Casimir bounds for a Heisenberg magnet on an infinite decorated chain of four sites per cell

Site i has spin sᵢ and spin vector Sᵢ (ħ = 1). H is the sum of h over all shifts of the site numbers by multiples of 4. Enclose the ground-state energy per cell, e₀, for
  (a) h = S₁·S₂ + S₂·S₄ + S₃·S₄ + 2S₃·S₆ + S₃·S₇, with spin 1/2 on site 1; 5/2 on sites 2, 3 and 4
  (b) h = S₁·S₂ + 2S₂·S₄ + 2S₃·S₄ + 3S₃·S₆ + 3S₃·S₇, with all spins 1
  (c) h = S₁·S₂ + 3S₂·S₄ + 2S₃·S₄ + 3S₃·S₆ + 2S₃·S₇, with spin 1 on sites 1 and 3; 1/2 on sites 2 and 4

Bounds are rounded outwards (lower ones down, upper ones up). Percentages come from the rounded numbers as printed.

(a) Giving each term its own lowest eigenvalue, e₀ ≥ −91/2. Larger blocks can do better, and the addition of angular momenta solves some of them. Translates of a term count as the same term.

If the spins of two groups of sites add up to p ≥ q, the scalar product of their spin vectors is at least −q(p + 1). Allowing stars (a site with some of its neighbours), write h as the sum of the left sides in
  S₆·(S₃ + S₅ + S₈) ≥ −(5/2)·(13/2) = −65/4
  (1/2)S₃·(S₄ + S₆) ≥ −(1/2)·(5/2)·6 = −15/2
  (1/2)S₇·(S₃ + S₈ + S₁₀ + S₁₁) ≥ −(1/2)·(5/2)·11 = −55/4
The shared terms add up: 1 + 1/2 + 1/2 = 2 for S₃·S₆; 1/2 + 1/2 = 1 for S₃·S₄; (1/2)·2 = 1 for S₃·S₇. So e₀ ≥ −75/2 = −37.5. Allowing bipartite blocks (two groups with every bond between them) gains nothing.

For an upper bound, take the state, repeated every eight sites, with
  S₁ᶻ = −1/2, S₂ᶻ = S₃ᶻ = S₈ᶻ = 5/2, S₄ᶻ = S₆ᶻ = S₇ᶻ = −5/2, S₅ᶻ = 1/2
A bond between separate factors of the state gives ⟨Sᵢᶻ⟩⟨Sⱼᶻ⟩. Two cells give e₀ ≤ [(−1/2)·(5/2) + (5/2)·(−5/2) + (5/2)·(−5/2) + 2·(5/2)·(−5/2) + (5/2)·(−5/2) + (1/2)·(−5/2) + (−5/2)·(5/2) + (−5/2)·(5/2) + 2·(−5/2)·(5/2) + (−5/2)·(5/2)]/2 = −65/2 = −32.5.

Hence −37.5 ≤ e₀ ≤ −32.5, a gap of 15% of the trial energy's depth below the spectrum's mean (at 0).

(b) Term by term, e₀ ≥ −22.

Allowing stars, write h as the sum of the left sides in
  (1/2)S₆·(S₃ + S₈) ≥ −(1/2)·1·3 = −3/2
  S₆·(S₃ + S₅ + S₈) ≥ −1·4 = −4
  (3/2)S₇·(S₃ + S₈ + S₁₀ + S₁₁) ≥ −(3/2)·1·5 = −15/2
  (1/2)S₄·(S₂ + S₃) ≥ −3/2
Here 1/2 + 1 + 3/2 = 3 for S₃·S₆; 1/2 + 1 + 1/2 = 2 for S₂·S₄; (3/2)·2 = 3 for S₃·S₇; 3/2 + 1/2 = 2 for S₃·S₄. So e₀ ≥ −29/2 = −14.5. Allowing bipartite blocks gains nothing.

For an upper bound, take the state, repeated every eight sites, with
  S₃ + S₅ + S₈ (spin 3) and S₆ coupled to spin 2 up, with scalar product −4 and ⟨S₃ᶻ⟩ = ⟨S₅ᶻ⟩ = ⟨S₈ᶻ⟩ = 8/9, ⟨S₆ᶻ⟩ = −2/3
  S₁ᶻ = S₄ᶻ = S₇ᶻ = −1, S₂ᶻ = 1
In a group of sites at its largest spin p, Sᵢ acts as sᵢ/p times the group's spin, and an inner bond gives sᵢsⱼ. The moments follow from a rule: if spins p and q are coupled to total spin S with Sᶻ = S, the first has the mean z component [S(S+1) + p(p+1) − q(q+1)]/(2S + 2). Two cells give e₀ ≤ [−1 + 2·(−1) + 2·(8/9)·(−1) + 3·(−4/3) + 3·(8/9)·(−1) − 4/3 + 2·(−4/3) + 2·(−1)·(8/9) + 3·(−1) + 3·(−1)·(8/9)]/2 = −103/9 ≤ −11.4444.

Hence −14.5 ≤ e₀ ≤ −11.4444, a gap of 27% of the trial energy's depth below the spectrum's mean (at 0).

(c) Term by term, e₀ ≥ −49/4.

Allowing stars, write h as the sum of the left sides in
  S₆·(S₃ + S₈) ≥ −(1/2)·(5/2) = −5/4
  S₆·(S₃ + S₅ + S₈) ≥ −(1/2)·(7/2) = −7/4
  S₇·(S₃ + S₈ + S₁₀ + S₁₁) ≥ −4
  S₄·(S₂ + S₃) ≥ −5/4
Here 1 + 1 + 1 = 3 for S₃·S₆, S₂·S₄; 1·2 = 2 for S₃·S₇; 1 + 1 = 2 for S₃·S₄. So e₀ ≥ −33/4 = −8.25. Allowing bipartite blocks gains nothing.

For an upper bound, take the state, repeated every eight sites, with
  S₆ and S₃ + S₅ + S₈ (spin 5/2) coupled to spin 2 up, with scalar product −7/4 and ⟨S₃ᶻ⟩ = ⟨S₅ᶻ⟩ = 14/15, ⟨S₆ᶻ⟩ = −1/3, ⟨S₈ᶻ⟩ = 7/15
  S₇ + S₁₂ (spin 3/2) and S₁₀ coupled to spin 1 down, with scalar product −5/4 and ⟨S₇ᶻ⟩ = −5/6, ⟨S₁₀ᶻ⟩ = 1/4, ⟨S₁₂ᶻ⟩ = −5/12
  S₁ᶻ = −1
Two cells give e₀ ≤ [(−1)·(1/4) + 3·(−5/12) + 2·(14/15)·(−5/12) + 3·(−7/10) + 2·(14/15)·(−5/6) − 7/10 + 3·(−7/20) + 2·(−5/6)·(7/15) + 3·(−5/6) + 2·(−5/6)·(14/15)]/2 = −751/120 ≤ −6.2583.

Hence −8.25 ≤ e₀ ≤ −6.2583, a gap of 32% of the trial energy's depth below the spectrum's mean (at 0).